First hole band in a continuum model of twisted bilayer WSe₂ at 4.5°, with a 2 meV bias

Take a moiré period of 4.2 nm and a mass of 0.43 mₑ, rounded so that a wave p = (h, j), in reciprocal vectors 60° apart, costs 264|p|² = 264(h² + hj + j²) meV. Summing over g = (1, 0), (−1, 1), (0, −1), and with illustrative couplings, one valley's holes see −30 Σ cos(g·r + 75°) + 1 in layer 1 and −30 Σ cos(g·r − 75°) − 1 in layer 2. Tunnelling out of layer 2 multiplies by −6 Σ exp(iq·r), over q = (−1/3, −1/3), (2/3, −1/3), (−1/3, 2/3). Bloch vector k has p = k + G + K in layer 1 and k + G − K in layer 2, with K = (1/3, 1/3). G is any reciprocal vector. With bands E₁(k) ≤ E₂(k) ≤ …, bound the first one's width W and the gap Δ = min E₂ − max E₁, and test whether the band is topological.

Bounds not marked as approximate are rounded outwards (lower ones down, upper ones up), scaled squared distances up and margins down. Percentages and bounds on W and Δ come from the printed numbers.

The potential is at least −64.7 and the tunnelling at most 18 in norm, so H ≥ 264|p|² − 82.7. Using that on the waves beyond a cutoff, in the Schur complement, gives a lower matrix to set against Ritz's. At Γ and ±K, combine each wave with its turns by 120°, which takes (1, 0) to (−1, 1), and by 240°, weighted by 1, ωᵐ and ω²ᵐ, with ω = exp(2πi/3). H conserves this rotation index m, and the waves with |p|² ≤ 1/3 give these small matrices:

k | m | layer: diagonal entry | size of coupling | lowest level ≤ | with more waves
Γ | 0 | 1: 88 + 1 − 30 cos 75° ≈ 81.24; 2: 88 − 1 − 30 cos 75° ≈ 79.24 | 12 | 68.2 | [66.7, 66.8]
Γ | 1 | 1: 88 + 1 − 30 cos 195° ≈ 117.98; 2: 88 − 1 − 30 cos 195° ≈ 115.98 | 6 | 110.9 | [105.2, 105.3]
Γ | 2 | 1: 88 + 1 − 30 cos 315° ≈ 67.79; 2: 88 − 1 − 30 cos 315° ≈ 65.79 | 6 | 60.8 | [59.1, 59.2]
K | 0 | 1: 88 + 1 − 30 cos 75° ≈ 81.24; 2: −1 | 6√3 | −2.2 | [−7.0, −6.9]
K | 1 | 1: 88 + 1 − 30 cos 315° ≈ 67.79 | – | 67.8 | [65.0, 65.1]
K | 2 | 1: 88 + 1 − 30 cos 195° ≈ 117.98 | – | 118.0 | [113.1, 113.2]
−K | 0 | 1: 1; 2: 88 − 1 − 30 cos 75° ≈ 79.24 | 6√3 | −0.3 | [−5.1, −5.0]
−K | 1 | 2: 88 − 1 − 30 cos 315° ≈ 65.79 | – | 65.8 | [63.0, 63.1]
−K | 2 | 2: 88 − 1 − 30 cos 195° ≈ 115.98 | – | 116.0 | [111.1, 111.2]

In the whole zone |k| ≤ 1/√3, and one lower matrix serves for all levels below 68 if the omitted waves lie higher:

waves | omitted waves at least | upper − lower for E₁ and E₂ at the corners
24 | 264(√(13/3) − 1/√3)² − 82.7 ≈ 515 | up to about 0.34
42 | 264(√(19/3) − 1/√3)² − 82.7 ≈ 910 | up to about 0.0019

The rotations and a mirror with complex conjugation leave 1/6 of the zone, a triangle with corners Γ = (0, 0), K′ = (2/3, −1/3) and K = (1/3, 1/3) (K′ is equivalent to −K). Cut it into cells, and let μ ≤ E₁ be the lower matrix's least eigenvalue. For any point c, μ − 264|k − c|² is concave in k, so its least value at the corners bounds the whole cell. With rounded entries, four triangles give E₁ ≥ −14.4:

corners | μ there | c | 264 × squared distance to c | least difference
Γ, (1/3, −1/6), (1/6, 1/6) | 59.1, 15.3, 13.5 | (0.24, 0.01) | 15.9, 6.2, 4.9 | 8.6
(1/6, 1/6), (1/3, −1/6), K | 13.5, 15.3, −7.0 | (0.33, 0.17) | 7.2, 29.7, 7.2 | −14.4
(1/3, −1/6), (1/2, 0), K | 15.3, 9.6, −7.0 | (0.33, 0.17) | 29.7, 7.7, 7.2 | −14.4
(1/3, −1/6), K′, (1/2, 0) | 15.3, −5.1, 9.6 | (0.64, −0.28) | 19.1, 0.6, 15.6 | −6.0

From above, freeze each cell's lowest state at its centre. Its energy is convex in k, so the corners prove E₁ ≤ 67.1:

corners | frozen state's energy there
Γ, (1/6, −1/12), (1/6, 1/6) | 67.1, 49.8, 21.8
(1/6, −1/12), (1/3, −1/6), (1/6, 1/6) | 41.6, 23.8, 38.6
(1/6, 1/6), (1/3, −1/6), K | 14.0, 53.8, −4.5
(1/3, −1/6), K′, K | 18.7, 4.5, 64.2

E₂ is bounded from below like E₁, after adding to the lower matrix a large multiple of the projector on the centre's lowest state, which has rank one. Conversely, E₁ ≤ −6.969 at K, E₁ ≥ 59.105 at Γ and E₂ ≤ 21.997 at about (0.500, −0.008), found by the bisection below, so Δ ≤ −37.108 and W ≥ 66.074. The slack is the distance to that, as a share of it. Now bisect the worst cell repeatedly, each half keeping its parent's bound if that is better. Here the corner values and distances aren't rounded.

triangles, at most | min E₁ ≥ | max E₁ ≤ | min E₂ ≥ | W ≤ | slack | time
4 | −14.2 | 67.1 | 16.7 | 81.3 | 23% | 0.1 s
16 | −6.972 | 59.129 | 19.958 | 66.101 | 0.041% | 0.4 s
64 | −6.972 | 59.129 | 21.975 | 66.101 | 0.041% | 1.1 s

So 66.074 ≤ W ≤ 66.101 and −37.154 ≤ Δ ≤ −37.108 meV. The bands overlap in energy, so these bounds don't show that band 1 is separate, or decide its Chern number.

As the bias (half of which is added to layer 1, and half taken from the last layer) varies from its 2 meV, these are the lowest state's m and the least margin by which it lies below the next:

bias | Γ | K | −K
0 | 2, by 7.6 | 0, by 70 | 0, by 70
5 | 2, by 7.9 | 0, by 75 | 0, by 65
15 | 2, by 9.4 | 0, by 84 | 0, by 55
40 | 2, by 11 | 0, by 109 | 0, by 31
80 | 2, by 13 | 0, by 149 | 1, by 2.3

So bands 1 and 2 touch at −K between 40 and 80.